Low levels of a sum of two powers, bounded by tangent power laws

In the continuum in three dimensions, H = −∇² + V(r) (ħ = 1, mass ½), with V(r) = r^(3/2) + 0.2r. A level (n,ℓ) has n radial nodes and angular momentum ℓ. Bound (0,0), (0,1), (1,0), (0,2), (1,1), (1,2), (0,4), (2,1) and (1,3), with errors relative to each level's kinetic energy.

Bounds are rounded outwards (lower ones down, upper ones up). Errors and gaps come from the printed numbers.

Here V′ = 0.2 + 1.5√r is positive, and V″ = 0.75/√r. If V is a convex function of h(r), each tangent c + a h lies below V and bounds every level from below, by min–max. Concavity gives upper bounds. Any contact radius t is valid. The tables round the best t, and give the tangent's a and c, the level in the potential a h, and the bound that results. Errors are measured from the middle of the node count's intervals, in the last table.

For h = −1/r, rV″ + 2V′ = 0.4 + 3.75√r is positive, so V is convex in h. Then a = 0.2t² + 1.5t^(5/2) and c = 0.4t + 2.5t^(3/2). The Coulomb levels give E ≥ c − 0.25a²/N², with N = n + ℓ + 1. This is best where t³V′ = 0.2t³ + 1.5t^(7/2) equals 2N².
level | N | t | a | c | level of a h | lower | error
(0,0) | 1 | 1.05 | 1.915 | 3.110 | −0.917 | 2.19 | 63%
(0,1) | 2 | 1.57 | 5.126 | 5.546 | −1.642 | 3.90 | 36%
(1,0) | 2 | 1.57 | 5.126 | 5.546 | −1.642 | 3.90 | 83%
(0,2) | 3 | 1.98 | 9.059 | 7.757 | −2.280 | 5.47 | 26%
(1,1) | 3 | 1.98 | 9.059 | 7.757 | −2.280 | 5.47 | 63%
(1,2) | 4 | 2.3 | 13.092 | 9.640 | −2.678 | 6.96 | 51%
(0,4) | 5 | 2.7 | 19.426 | 12.171 | −3.774 | 8.39 | 16%
(2,1) | 4 | 2.3 | 13.092 | 9.640 | −2.678 | 6.96 | 74%
(1,3) | 5 | 2.7 | 19.426 | 12.171 | −3.774 | 8.39 | 43%

For h = r², rV″ − V′ = −0.2 − 0.75√r is negative, so V is concave in h. Then a = 0.1/t + 0.75/√t and c = 0.1t + 0.25t^(3/2). The oscillator gives E ≤ c + M√a, with M = 4n + 2ℓ + 3. This is best where t³V′ = 0.2t³ + 1.5t^(7/2) equals 0.5M².
level | M | t | a | c | level of a h | upper | error
(0,0) | 3 | 1.33 | 0.7255 | 0.516 | 2.555 | 3.08 | 9.8%
(0,1) | 5 | 1.78 | 0.6183 | 0.772 | 3.932 | 4.71 | 5.8%
(1,0) | 7 | 2.2 | 0.5511 | 1.036 | 5.197 | 6.24 | 9.9%
(0,2) | 7 | 2.2 | 0.5511 | 1.036 | 5.197 | 6.24 | 4.2%
(1,1) | 9 | 2.5 | 0.51434 | 1.238 | 6.455 | 7.70 | 8.3%
(1,2) | 11 | 2.8 | 0.4839 | 1.451 | 7.652 | 9.11 | 7.0%
(0,4) | 11 | 2.8 | 0.483925 | 1.4513 | 7.6521 | 9.104 | 2.5%
(2,1) | 13 | 3.1 | 0.4582 | 1.675 | 8.800 | 10.48 | 8.9%
(1,3) | 13 | 3.1 | 0.4582 | 1.675 | 8.800 | 10.48 | 6.0%

For h = r, V″ = 0.75/√r is positive, so V is convex in h. Then a = 0.2 + 1.5√t and c = −0.5t^(3/2). By scaling, E ≥ c + ε a^(2/3), where ε is a node-count bound for −∇² + r.
level | ε | t | a | c | level of a h | lower | error
(0,0) | 2.3381 | 1.26 | 1.8837 | −0.707 | 3.566 | 2.85 | 8.9%
(0,1) | 3.3612 | 1.73 | 2.17294 | −1.1377 | 5.6389 | 4.501 | 5.0%
(1,0) | 4.0879 | 2.1 | 2.3737 | −1.522 | 7.274 | 5.75 | 9.6%
(0,2) | 4.2481 | 2.1 | 2.37371 | −1.5216 | 7.5593 | 6.037 | 3.7%
(1,1) | 4.8844 | 2.4 | 2.5238 | −1.859 | 9.054 | 7.19 | 8.1%
(1,2) | 5.6297 | 2.7 | 2.6648 | −2.218 | 10.821 | 8.60 | 6.7%
(0,4) | 5.7944 | 2.8 | 2.70998 | −2.3426 | 11.2630 | 8.920 | 2.4%
(2,1) | 6.2076 | 2.9 | 2.7544 | −2.469 | 12.198 | 9.72 | 9.0%
(1,3) | 6.3321 | 3 | 2.79808 | −2.598 | 12.573 | 9.97 | 5.9%

For h = r^(3/2), rV″ − V′/2 = −0.1 is negative, so V is concave in h. Then a = 2/(15√t) + 1 and c = t/15. By scaling, E ≤ c + ε a^(4/7), where ε is a node-count bound for −∇² + r^(3/2).
level | ε | t | a | c | level of a h | upper | error
(0,0) | 2.7081 | 1.3 | 1.11694 | 0.0867 | 2.8848 | 2.972 | 0.98%
(0,1) | 4.2509 | 1.76 | 1.100504 | 0.11733 | 4.49001 | 4.6074 | 0.50%
(1,0) | 5.5857 | 2.1 | 1.0920 | 0.1400 | 5.8738 | 6.014 | 0.90%
(0,2) | 5.7052 | 2.1 | 1.09201 | 0.14000 | 5.99949 | 6.1395 | 0.32%
(1,1) | 6.9661 | 2.5 | 1.084327 | 0.1667 | 7.2959 | 7.463 | 0.69%
(1,2) | 8.3108 | 2.8 | 1.07968 | 0.1867 | 8.6830 | 8.870 | 0.54%
(0,4) | 8.4507 | 2.8 | 1.079682 | 0.18667 | 8.82915 | 9.0159 | 0.18%
(2,1) | 9.521 | 3 | 1.07698 | 0.2000 | 9.9331 | 10.134 | 0.71%
(1,3) | 9.6237 | 3.1 | 1.07573 | 0.2067 | 10.0336 | 10.241 | 0.45%

A validated node count gives the true levels. They are shown with the gap between the best bounds above and the uncertified kinetic energy and mean radius:
level | E between | envelope gap | ⟨T⟩ | ⟨r⟩
(0,0) | 2.9599 and 2.9600 | 9.9% | 1.23 | 1.24
(0,1) | 4.59786 and 4.59787 | 5.5% | 1.92 | 1.71
(1,0) | 5.9914 and 5.9915 | 11% | 2.51 | 2.01
(0,2) | 6.13119 and 6.13120 | 4.0% | 2.57 | 2.10
(1,1) | 7.4414 and 7.4415 | 8.8% | 3.12 | 2.35
(1,2) | 8.8497 and 8.8498 | 7.3% | 3.72 | 2.67
(0,4) | 9.00899 and 9.00900 | 2.5% | 3.78 | 2.76
(2,1) | 10.1038 and 10.1039 | 9.7% | 4.25 | 2.89
(1,3) | 10.2216 and 10.2217 | 6.3% | 4.30 | 2.96

Of the eight steps between these levels in order of energy, the envelopes prove (0,0) < (0,1), (0,1) < (1,0), (1,0) < (0,2), (0,2) < (1,1), (1,1) < (1,2), (1,2) < (0,4) and (0,4) < (2,1). Convexity in −1/r itself (Baumgartner–Grosse–Martin) puts (1,0) above (0,1), (1,1) above (0,2), (2,1) above (1,2) and (1,3) above (0,4), in fact by 1.4, 1.3, 1.3 and 1.2. Concavity in r² puts (1,0) below (0,2), (1,2) below (0,4) and (2,1) below (1,3), in fact by 0.14, 0.16 and 0.12.